The Hartree–Fock weight in divinyl ether, from energy moments

Divinyl ether, C₄H₆O, is the planar all-trans zigzag CH₂–CH–O–CH–CH₂, numbered 1 to 5 in that order. Its chain bonds lie in the yz plane at ±30° to +y, with the even atoms towards +z, and all its angles are 120°. Its bonds, and their symmetric copies, are C1–C2 = 1.34, C2–O3 = 1.36 and C–H = 1.09 Å. Ĥ is the Coulomb Hamiltonian of 6 π electrons (32 more are frozen) in 5 orbitals: π₁² π₂² π₃² of Hartree–Fock (RHF) in cc-pVDZ, and the 2 virtual π combinations closest to the STO-3G space. Its rounded integrals define a finite-basis problem, not the continuum one. Energies are in mEh, with totals counted from E(RHF) = −229.778 Eh. The Fock levels are π₁ −621 (70% on O3), π₂ −390, π₃ −320 (28% each on C1 and C5), π₄ 271 and π₅ 316 (26% each on C2 and C4). Percentages are uncertified weights of orbitals on atoms and, below, of vectors in excitations i → a of the RHF determinant (only the largest are listed).

ψ is the lowest of 28 ¹A₁ states (in C₂v), with energy E₀. Bound w = |⟨Φ|ψ⟩|², for the RHF determinant Φ, from its Lanczos coefficients a_k (diagonal) and b_k, which encode its energy moments, and a sharp floor under the second level. Bounds are rounded outwards. Widths are taken from the printed bounds; other table entries, intermediate steps and diagnostics use unrounded values.

As exceptions, (V/D)², the share of the variance and the share of the slack come from the printed numbers.

The second ¹A₁ level (22% π₃² → π₄²), rounded down, is β = 354. A verified Cholesky factorization of Ĥ − β plus a rank-one term proves that only ψ lies below it (this step needs the whole matrix, and is not timed below). So w is Φ's whole weight below 354. These are the heaviest excitations in ψ, each with the norm V and mean energy D of its part of ĤΦ, and the first-order weight (V/D)² (all uncertified):
excitation | coupling V | energy D | (V/D)² | weight in ψ
π₂ π₃ → π₄ π₅ | 122 | 1114 | 0.012 | 0.028
π₂² → π₄² | 75 | 859 | 0.0076 | 0.0091
π₃² → π₄² | 59 | 735 | 0.0064 | 0.0082
π₃² → π₅² | 69 | 822 | 0.0070 | 0.0075
π₂² → π₅² | 60 | 930 | 0.0042 | 0.0059

Their V² make up 82% of the variance, b₁² = 198.81². With a₁ = 0, Cantelli's inequality gives w ≥ 354²/(354² + 198.81²) ≈ 0.760. Next, a₂ = 783.67, so the Ritz values are 391.835 ∓ √(391.835² + 198.81²) = −47.55 and 831.22. As E₀ is below the first, averaging (Ĥ − 831.22)² in Φ gives w ≤ (198.81² + 831.22²)/878.77² ≈ 0.946 (Gauss). For the other side, the pivots of the Lanczos matrix minus β start from d₁ = −354, with d₂ = 783.67 − 354 + 198.81²/354 = 541.3. Closing the chain with a* = β + b₂²/d₂ = 354 + 325.14²/541.3 = 549.3 makes β an eigenvalue, with the levels −59.1, 354 and 1038 (Gauss–Radau) and the lowest eigenvector (1, −0.2972, 0.1588). No spectrum with these moments has less weight below β (Chebyshev–Markov–Stieltjes), so w ≥ 1/(1 + 0.2972² + 0.1588²) ≈ 0.898.

Repeating this for 6 steps (0.2 ms to find a_k and b_k), the lowest levels also enclose E₀ (Lehmann, Ritz). The last column uses the uncertified w = 0.93326:
k | a_k | b_k | d_k | a* | E₀ ≥ | E₀ ≤ | w ≥ | w ≤ | width/(1 − w)
1 | 0 | 199 | −354 | 242 | −111.7 | 0 | 0.760 | 1 | 3.6
2 | 784 | 325 | 541 | 549 | −59.1 | −47.5 | 0.898 | 0.946 | 0.72
3 | 1566 | 452 | 1017 | 555 | −52.5 | −51.3 | 0.9288 | 0.9351 | 0.094
4 | 1722 | 684 | 1167 | 755 | −51.85 | −51.66 | 0.9325 | 0.9338 | 0.019
5 | 1462 | 445 | 707 | 635 | −51.766 | −51.743 | 0.93317 | 0.93337 | 0.0030
6 | 1188 | 468 | 554 | 749 | −51.7579 | −51.7540 | 0.933247 | 0.933287 | 0.00060

At k = 3, 71% of the slack is in the lower bound, whose spectrum puts 0.017 at 354. The true second level has 2.7×10⁻⁵, and the heaviest excited levels have 0.043 at 662 (36% π₃² → π₄²), 0.0066 at 743 (26% π₃² → π₅²) and 0.0073 at 833 (35% π₂² → π₄²), uncertified. Lowering β to 151 or 29 would leave w ≥ 0.917 or 0.853. Knowing E₀ = −51.76 would give Eckart's w ≥ 354/405.76 ≈ 0.872, and Gordon's w ≤ 1/(1 + (51.76/198.81)²) ≈ 0.937, and then [0.9275, 0.9337] at k = 2, [0.93277, 0.93336] at k = 3 and [0.933178, 0.933278] at k = 4.

Varying C1–C2, with new orbitals each time:
C1–C2 | b₁ | a₂ | b₂ | β | w ≥ (Cantelli) | w at k = 2 | w later | heaviest excitation
1.20 Å | 195 | 920 | 304 | 472 | 0.854 | [0.938, 0.961] | [0.9525, 0.9548] at k = 3 | 1.9% π₂ π₃ → π₄ π₅
1.34 Å | 199 | 784 | 325 | 354 | 0.760 | [0.898, 0.946] | [0.9325, 0.9338] at k = 4 | 2.8% π₂ π₃ → π₄ π₅
1.50 Å | 204 | 669 | 348 | 230 | 0.560 | [0.810, 0.928] | [0.8991, 0.9032] at k = 4 | 4.3% π₂ π₃ → π₄ π₅
1.60 Å | 207 | 615 | 361 | 167 | 0.394 | [0.722, 0.915] | [0.8765, 0.8787] at k = 5 | 5.3% π₂ π₃ → π₄ π₅

So w falls at each step from 1.20 Å to 1.60 Å.